One hole at infinite repulsion on a sawtooth ring of four triangles

Seven electrons, at most one to a site, move with the hopping T for each spin, whose one-particle matrix is also called T. For this Hamiltonian H, enclose the lowest eigenvalue E₀, and compare it with the fully polarized states, for
  (a) T = (2c₁†c₂ + c₁†c₃ + c₁†c₇ + 2c₁†c₈ + 2c₂†c₃ + 2c₃†c₄ + c₃†c₅ + 2c₄†c₅ + 2c₅†c₆ + c₅†c₇ + 2c₆†c₇ + 2c₇†c₈ + h.c.)
  (b) T = (c₁†c₂ + c₁†c₃ + c₁†c₇ + c₁†c₈ + c₂†c₃ + c₃†c₄ + c₃†c₅ + c₄†c₅ + c₅†c₆ + c₅†c₇ + c₆†c₇ + c₇†c₈ + h.c.)
  (c) T = (2c₁†c₂ + 2c₁†c₃ + 2c₁†c₇ + 2c₁†c₈ + 2c₂†c₃ + c₃†c₄ + c₃†c₅ + c₄†c₅ + c₅†c₆ + c₅†c₇ + c₆†c₇ + 2c₇†c₈ + h.c.)
  (d) T = (c₁†c₂ + 2c₁†c₃ + 3c₁†c₇ + c₁†c₈ + c₂†c₃ + c₃†c₄ + 2c₃†c₅ + c₄†c₅ + c₅†c₆ + 3c₅†c₇ + c₆†c₇ + c₇†c₈ + h.c.)

Bounds are rounded outwards (lower ones down, upper ones up). Percentages come from the rounded numbers as printed.

(a) Split a state by the hole's site. Each hop maps one part unitarily onto another, so by Cauchy–Schwarz the energy is at least that of one particle whose amplitudes are the parts' norms, with every hopping negative (Nagaoka). For a positive vector, the least ratio of image to vector bounds that matrix from below. The negative hoppings map (23, 18, 23, 18, 23, 18, 23, 18) to (−118, −92, −118, −92, −118, −92, −118, −92), so E₀ ≥ −118/23 ≥ −5.1305.

Among polarized electrons the hole moves with −T. Here −T already has only negative hoppings, so a polarized state is a ground state. The amplitudes (5, 4, 5, 4, 5, 4, 5, 4) go to (−26, −20, −26, −20, −26, −20, −26, −20), and ⟨H⟩ = −840/164 = −210/41 ≤ −5.1219.

Hence −5.1305 ≤ E₀ ≤ −5.1219, a gap of 0.17% of the trial energy's depth below the spectrum's mean (at 0). Numerically (uncertified) E₀ ≈ −5.12311, so the lower bound has 86% of the slack.

(b) The negative hoppings map (21, 13, 21, 13, 21, 13, 21, 13) to (−68, −42, −68, −42, −68, −42, −68, −42), so E₀ ≥ −68/21 ≥ −3.2381.

Here −T already has only negative hoppings, so a polarized state is a ground state. The amplitudes (5, 3, 5, 3, 5, 3, 5, 3) go to (−16, −10, −16, −10, −16, −10, −16, −10), and ⟨H⟩ = −440/136 = −55/17 ≤ −3.2352.

Hence −3.2381 ≤ E₀ ≤ −3.2352, a gap of 0.090% of the trial energy's depth below the spectrum's mean (at 0). Numerically E₀ ≈ −3.23607, so the lower bound has 70% of the slack.

(c) The negative hoppings map (14, 9, 10, 3, 5, 3, 10, 9) to (−76, −48, −54, −15, −26, −15, −54, −48), so E₀ ≥ −38/7 ≥ −5.4286.

Here −T already has only negative hoppings, so a polarized state is a ground state. The amplitudes (6, 4, 4, 1, 2, 1, 4, 4) go to (−32, −20, −23, −6, −10, −6, −23, −20), and ⟨H⟩ = −568/106 = −284/53 ≤ −5.3584.

Hence −5.4286 ≤ E₀ ≤ −5.3584, a gap of 1.3% of the trial energy's depth below the spectrum's mean (at 0). Numerically E₀ ≈ −5.3726, so the lower bound has 80% of the slack.

(d) The negative hoppings map (19, 6, 16, 6, 19, 7, 22, 7) to (−111, −35, −88, −35, −111, −41, −128, −41), so E₀ ≥ −41/7 ≥ −5.8572.

Here −T already has only negative hoppings, so a polarized state is a ground state. The amplitudes (6, 2, 5, 2, 6, 2, 7, 2) go to (−35, −11, −28, −11, −35, −13, −40, −13), and ⟨H⟩ = −936/162 = −52/9 ≤ −5.7777.

Hence −5.8572 ≤ E₀ ≤ −5.7777, a gap of 1.4% of the trial energy's depth below the spectrum's mean (at 0). Numerically E₀ ≈ −5.7843, so the lower bound has 92% of the slack.